A lower bound from overlapping impurity models for 2,2′-bithiophene in the Hubbard model

The molecule is C₈H₆S₂, with the SMILES c1csc(-c2cccs2)c1. Its 10 heavy atoms, numbered in that order, have one π orbital each, and the 11 bonds are 1–2–…–9, 1–10, 4–10 and 5–9. The Hamiltonian is H = −t Σ hᵢⱼ + Σ εᵢnᵢ + U Σ nᵢ↑nᵢ↓, where hᵢⱼ = Σσ (c†ᵢσ cⱼσ + h.c.) hops along a bond. Here t = 1 and U = 2, so energies are in units of t. The site energy εᵢ is −2 on sulfurs 3 and 9, and 0 elsewhere.

We bound E₀, the lowest energy of this finite lattice model with 12 π electrons, by writing H as small impurity models plus free electrons.

Bounds are rounded outwards (lower ones down, upper ones up). Gaps and their percentages come from the printed numbers.

The Hückel levels are −3.034, −2.765, −1.320, −1.239, −1, −0.326, 0.806, 1.375, 1.549 and 1.955, so 12 free electrons close a shell below a gap of 1.132. The best determinant found gives −11.872 and a Lanczos vector of spin 0 over 44,100 determinants gives E₀ ≤ −12.408. The difference, 0.536, serves as the correlation energy.

Let P be the spin-summed density matrix of free electrons at a temperature τ, with the two-electron atoms 3 and 9 raised by U/2. For τ = 0.5, the best of seven tried for single atoms, the chemical potential is 0.34 and the occupations, each rounded from its full value, are 1.99 (×2), 1.87 (×3), 1.57, 0.42, 0.18, 0.16 and 0.07. In P, atom i is tied to just one other orbital, its bath fᵢ ∝ Σ Pᵢⱼcⱼ over j ≠ i. Since 2n↑n↓ = (n − 1)² + (n − 1), we take from H, for each atom, the two-orbital piece (nᵢ − 1)² − vΣσ(c†ᵢσfᵢσ + h.c.) + a(nᵢ − 1) + b(Σσ f†ᵢσfᵢσ − 1), with fᵢ normalized. What remains has no interaction, and the lowest energies of all the parts add up to a lower bound, although the fᵢ overlap. A piece's lowest energy is taken over all electron numbers. Below, fᵢ is row i of 100P, rounded and without its smallest entries, for the first of the equivalent atoms; v, a and b are tuned; and the slack is the piece's mean in the symmetry-averaged trial state less its bound.

atoms | fᵢ ∝ | v | a | b | energy ≥ | slack
1, 7 | 59c₂ + 57c₁₀ − 17c₃ − 10c₄ − 4c₅ | 0.73 | −0.52 | −0.27 | −1.0536 | 0.031
2, 8 | 59c₁ + 48c₃ − 18c₄ − 11c₁₀ + 4c₆ − 3c₅ + 3c₉ | 0.49 | −0.53 | −0.38 | −0.6041 | 0.041
3, 9 | 48c₂ + 44c₄ − 17c₁ − 15c₁₀ − 7c₅ − 6c₆ + 3c₈ − 3c₉ | 0.67 | −2.25 | −0.3 | −1.5963 | 0.016
4, 5 | 54c₁₀ + 44c₃ + 44c₅ − 18c₂ − 10c₁ − 7c₉ − 4c₇ − 3c₈ | 0.55 | −0.61 | −0.43 | −0.7139 | 0.051
6, 10 | 57c₇ + 54c₅ − 15c₉ − 11c₈ − 8c₁₀ − 6c₃ + 4c₂ | 0.53 | −0.7 | −0.4 | −0.6876 | 0.045

The 10 pieces add up to at least −9.311. H's one-body matrix less theirs has eigenvalues e = −0.315, 0.061, 0.947, 0.966, 0.970 (twice), 0.974, 1.130, 1.194 and 1.885, and the remainder is Σ e(n − 1) over those orbitals, plus Σεᵢ + (U/2)(12 − 10) = −2. With 12 electrons Σ e(n − 1) is at least −1.584, so E₀ ≥ −2 − 1.584 − 9.311 = −12.895. The 10 pieces' slacks add up to 0.368, which is 76% of the 0.487 between this and the upper bound. The pieces take so much hopping that the gap at the Fermi level shrinks from 1.132 to almost nothing in the remainder.

With P unrounded, τ sets how far the baths reach. A piece can also be a bond with its baths (orthogonalized to it and each other), any one-body terms and tuned shares of U. Each bound is found and verified in about 0.2 s for atoms and 0.8 s for bonds, and gaps are shares of the correlation energy.

τ | neighbours' share of Σ Pᵢⱼ², i ≠ j | E₀ ≥ from 10 atoms | gap | E₀ ≥ from 11 bonds | gap
0.1 | 85% | −13.060 | 122% | −12.552 | 27%
0.2 | 86% | −13.021 | 114% | −12.550 | 26%
0.3 | 88% | −12.957 | 102% | −12.556 | 28%
0.5 | 92% | −12.902 | 92% | −12.568 | 30%
0.7 | 95% | −12.931 | 98% | −12.567 | 30%
1 | 98% | −12.978 | 106% | −12.572 | 31%
2 | 99% | −13.046 | 119% | −12.631 | 42%

At τ = 0.2, the 14 connected triples with their baths (up to six orbitals, 28 s) give E₀ ≥ −12.442, a gap of 6.3%. Without baths, the bounds and gaps are −15.370 (553%) for atoms, −14.355 (363%) for bonds, −13.180 (144%) for triples and −12.748 (63%) for connected sets of four. At best, −12.442 ≤ E₀ ≤ −12.408.